Bounds on the charge gap of 2,1,3-benzothiadiazole in the Pariser–Parr–Pople model

The molecule is C₆H₄N₂S, with the SMILES c1ccc2nsnc2c1. Its nine heavy atoms, numbered in that order, have one π orbital each, and the 10 bonds are 1–2–…–9, 1–9 and 4–8. The Hamiltonian is H = −t Σ hᵢⱼ + Σ εᵢnᵢ + U Σ nᵢ↑nᵢ↓ + Σ Vᵢⱼ(nᵢ − zᵢ)(nⱼ − zⱼ), where hᵢⱼ = Σσ (c†ᵢσ cⱼσ + h.c.) hops along a bond. Here t = 2.4 eV and U = 11.26 eV. The site energy εᵢ is −2 eV on nitrogens 5 and 7, −8 eV on sulfur 6, and 0 elsewhere. The core charge zᵢ is 2 on atom 6, and 1 elsewhere. The geometry is idealized as flat, with bonds of 1.4 Å and regular rings. The last sum has each pair of atoms once. At r Å apart, Vᵢⱼ is Ohno's form U/√(1 + (Ur/14.4)²) rounded to 0.01 eV, which at the shortest distances gives 7.59 eV at 1.40 Å, 5.54 eV at 2.265 Å and 5.25 eV at 2.425 Å.

E(N) is the lowest energy of this finite lattice model with N π electrons and any spin. We bound Δ = E(11) + E(9) − 2E(10), the model's ionization energy less its electron affinity.

Bounds are rounded outwards (lower ones down, upper ones up). Differences and percentages come from the printed numbers.

The Hückel levels are −9.6888, −5.1231, −3.5493, −3.0651, −1.6764, 0.3400, 2.7370, 2.9023 and 5.1233 eV, so 10 free electrons close a shell below a gap of 2.0164 eV. Atom by atom, the frontier orbitals are (0.29, −0.29, −0.50, −0.05, 0.40, 0, −0.40, 0.05, 0.50) at −1.6764 eV and (0.25, 0.25, −0.28, −0.21, 0.52, −0.30, 0.52, −0.21, −0.28) at 0.3400 eV. The interaction alone is least for occupations such as 111120201, 111120211 and 211120211, with 9, 10 and 11 electrons.

energy | N = 9 | N = 10 | N = 11 | second difference
free electrons | −44.5290 | −46.2054 | −45.8654 | 2.0164
least interaction energy | −4.35 | −2.3 | 9.86 | 10.11
best determinant found (upper bounds) | −33.296 | −31.679 | −21.201 | 8.861
Lanczos vector (upper bounds) | −34.270 | −32.725 | −22.062 | 9.118

The Lanczos vectors have spins 1/2, 0 and 1/2. To prove Δ > 0, lower bounds on E(9) and E(11) must add up to more than 2×(−32.725) = −65.450 eV. For each N we minimize ⟨H⟩ over moments for which ⟨A†B⟩ is a positive semidefinite matrix and ⟨A†(Σnᵢ − N)⟩ = 0, averaging over the symmetry (1↔2, 3↔9, 4↔8, 5↔7), and verify the dual solution in interval arithmetic. For N = 9 and 11 every multiplet has a member with total Sᶻ = ½, so that is fixed too. Rung 0 draws A and B from 1, cᵢσ, nᵢ, nᵢ↑nᵢ↓, cᵢ↑cᵢ↓ and the spins Sᵢ, and each later rung adds a family, all together with adjoints, spin-rotated images and i ↔ j.

rung | added | most moments | seconds | E(9) ≥ | E(10) ≥ | E(11) ≥ | Δ ≥ | Δ ≤
0 | – | 263 | 0.4 | −40.914 | −39.301 | −27.816 | −3.280 | 22.270
1 | nᵢ↓cᵢ↑ on the 9 atoms | 375 | 0.6 | −38.314 | −36.492 | −25.906 | 1.230 | 16.652
2 | c†c and cc on all 36 pairs (the D, Q and G conditions) | 2811 | 122 | −34.634 | −32.951 | −22.292 | 8.524 | 9.570
3 | Sᶻᵢcⱼ↑ + S⁻ᵢcⱼ↓ on the 10 bonds | 3125 | 135 | −34.633 | −32.950 | −22.292 | 8.525 | 9.568
4 | nᵢcⱼ↑ on the 10 bonds | 3734 | 149 | −34.614 | −32.941 | −22.284 | 8.552 | 9.550

Rung 1 is the first to prove Δ > 0. By the last, 10 electrons are favoured over both 9 and 11 for every chemical potential between −32.725 + 34.614 = 1.889 and −22.284 + 32.725 = 10.441 eV. From rung 2 on, the interaction provably widens the free gap of 2.0164 eV. The last brackets on the three energies are 0.344, 0.216 and 0.222 eV wide, which makes that on Δ 0.998 eV wide, or 11% of the trial states' |Δ|.

Rung 2 gives these bounds when it is told less about the sector.

rung 2 with | E(9) ≥ | E(10) ≥ | E(11) ≥ | Δ ≥ | Δ ≤
no condition on Sᶻ | −34.826 | −32.951 | −22.426 | 8.198 | 9.570
only ⟨Σnᵢ⟩ = N | −34.828 | −32.951 | −22.430 | 8.192 | 9.570

These are some of the last rung's uncertified moments, with the symmetry-averaged trial states' in brackets.

moment | N = 9 | N = 10 | N = 11
⟨n₁⟩ | 0.914 (0.931) | 1.022 (1.022) | 1.112 (1.108)
⟨n₃⟩ | 0.808 (0.757) | 1.017 (1.015) | 1.164 (1.166)
⟨n₄⟩ | 0.970 (1.000) | 0.985 (0.986) | 0.937 (0.926)
⟨n₅⟩ | 1.361 (1.362) | 1.484 (1.489) | 1.645 (1.657)
⟨n₆⟩ | 0.893 (0.901) | 0.982 (0.977) | 1.284 (1.286)
Σ⟨nᵢ↑nᵢ↓⟩ | 1.819 (1.961) | 2.442 (2.520) | 3.065 (3.151)